3-state Potts model on the two-layer bcc(110) film, with J₁, J₁′, J₂ and J₂′

The infinite two-layer bcc(110) film consists of the integer points (x, y, z) with z = 0 or 1 and x + y + z even, with metric R² = x² + 2y² + 2z². Each site has one of 3 colours s, and H = Σ J δ(sᵢ, sⱼ), counting each pair once, with couplings labelled by symmetry class.

class | R² | example | pairs per site
1 | 3 | (0,0,0) to (1,1,0), Δz = 0 | 2
1′ | 3 | (0,0,0) to (1,0,1), Δz = ±1 | 1
2 | 4 | (0,0,0) to (0,1,1), Δz = ±1 | 1
2′ | 4 | (0,0,0) to (2,0,0), Δz = 0 | 1

Bound the ground-state energy per site, E₀, for (J₁, J₁′, J₂, J₂′) = (−8, 3, −6, 7), (−8, −6, 3, 6) and (12, 11, 6, 3).

With spatial averages P = ⟨δ(sᵢ, sⱼ)⟩, the energy per site is E = 2J₁P₁ + J₁′P₁′ + J₂P₂ + J₂′P₂′. An inequality that holds in every state of a small cluster can be averaged over all the cluster's symmetry images. That makes it a linear constraint on these moments in any configuration, periodic or not. Below, a, b, c, … are the values on a cluster's sites, in order, and brackets give the classes of their pairs. Each step adds a constraint that the last optimum violates, and minimizes E again. The steps were picked from a wider search, with the final certificate known.

For (−8, 3, −6, 7), E = −16P₁ + 3P₁′ − 6P₂ + 7P₂′. Term by term, E ≥ −22 at the moments (P₁, P₁′, P₂, P₂′) = (1, 0, 1, 0).
On the triangle a (0,0,0), b (2,0,0), c (1,1,0) [ac, bc in class 1; ab in 2′], weights 1, 1, −1 give ⟨Σ N²⟩ = 3 − 4P₁ + 2P₂′ ≥ 1, or L₁ = 1 − 2P₁ + P₂′ ≥ 0. Here N is the total weight of the sites of one colour, and 3 integers with a given sum have the least Σ N² when as equal as possible. It was −1 at the last optimum; now linear programming gives E ≥ −15 at (1, 0, 1, 1).
On the triangle a (0,0,0), b (1,1,0), c (1,0,1) [ab in 1; ac in 1′; bc in 2], weights 1, −1, 1 give ⟨Σ N²⟩ = 3 − 2P₁ + 2P₁′ − 2P₂ ≥ 1, or L₂ = 1 − P₁ + P₁′ − P₂ ≥ 0. It was −1; now E ≥ −25/2 at (1/2, 1/2, 1, 0).
The certificate is E + 25/2 = (13/2)L₁ + 3L₂ + 3(1 − P₂) + (1/2)P₂′, in which no term is negative. From above, a search of periodic cells suggests colour 1 where x ≡ 0, 1 mod 4; otherwise colour 2 (8-site cell). Per cell 8 of 16, 4 of 8, 8 of 8 and 0 of 8 pairs are alike, which matches the optimum, so E₀ = −25/2.
Relative to the ordering energy (a uniformly random configuration’s energy minus this one’s), −4 + 25/2 = 17/2, the gap went 112%, 29%, 0, and dropping one constraint reopens it to 76% (L₁) or 29% (L₂). For general couplings the multipliers are (−2J₁ − J₁′)/2 on L₁, J₁′ on L₂, −J₁′ − J₂ on (1 − P₂) and (2J₁ + J₁′ + 2J₂′)/2 on P₂′. Varying J₂′ alone, the proof holds for J₂′ ≥ 13/2. Below 13/2 the structure is beaten by colour 1 everywhere, with moments (1, 1, 1, 1).

For (−8, −6, 3, 6), E = −16P₁ − 6P₁′ + 3P₂ + 6P₂′. With L₁ and L₂, E ≥ −16 at (1, 1, 0, 1).
On the sites of L₂, weights −1, 1, 1 give ⟨Σ N²⟩ = 3 − 2P₁ − 2P₁′ + 2P₂ ≥ 1, or L₃ = 1 − P₁ − P₁′ + P₂ ≥ 0. It was −1; now E ≥ −13 at (1, 1, 1, 1).
The certificate is E + 13 = 6L₁ + 3L₃ + (1 − P₁) + 3(1 − P₁′). Take colour 1 everywhere. Per cell 4 of 4, 2 of 2, 2 of 2 and 2 of 2 pairs are alike, which matches the optimum, so E₀ = −13.
Relative to the ordering energy, −13/3 + 13 = 26/3, the gap went 35%, 0, and dropping one constraint reopens it to 69% (L₁) or 35% (L₃). As P₂′ = 1 + L₁ − 2(1 − P₁), and P₂′ ≤ 1 always, any configuration within ε of E₀ has 1 − 2ε ≤ P₂′ ≤ 1.

For (12, 11, 6, 3), E = 24P₁ + 11P₁′ + 6P₂ + 3P₂′. With L₁ to L₃, E ≥ 0 at (0, 0, 0, 0).
On the tetrahedron a (0,0,0), b (2,0,0), c (1,1,0), d (1,0,1) [ac, bc in 1; ad, bd in 1′; cd in 2; ab in 2′], unit weights give ⟨Σ N²⟩ = 4 + 4P₁ + 4P₁′ + 2P₂ + 2P₂′ ≥ 4+1+1, or L₄ = −1 + 2P₁ + 2P₁′ + P₂ + P₂′ ≥ 0. It was −1; now E ≥ 3 at (0, 0, 0, 1).
On the tetrahedron a (0,0,0), b (1,1,0), c (1,0,1), d (0,1,1) [ab, cd in 1; ac, bd in 1′; ad, bc in 2], unit weights give ⟨Σ N²⟩ = 4 + 4P₁ + 4P₁′ + 4P₂ ≥ 4+1+1, or L₅ = −1 + 2P₁ + 2P₁′ + 2P₂ ≥ 0. It was −1; now E ≥ 9/2 at (0, 0, 1/2, 1/2).
The certificate is E − 9/2 = 3L₄ + (3/2)L₅ + 15P₁ + 2P₁′. Take colour 1 where x + 2y ≡ 0 mod 4; colour 2 for 2; otherwise colour 3 (8-site cell). Per cell 0 of 16, 0 of 8, 4 of 8 and 4 of 8 pairs are alike, which matches the optimum, so E₀ = 9/2.
Relative to the ordering energy, 44/3 − 9/2 = 61/6, the gap went 44%, 15%, 0, and dropping one constraint reopens it to 15% (L₄) or 15% (L₅). The simpler choice of colour 1 where x + z ≡ 0 mod 3; colour 2 for 1; otherwise colour 3 (6-site cell) has moments (0, 1/2, 0, 0), so the certificate's nonzero term is P₁′ = 1/2, and it lies 2·(1/2) = 1 above the lower bound.

The searches whose results were kept took 0.3 s.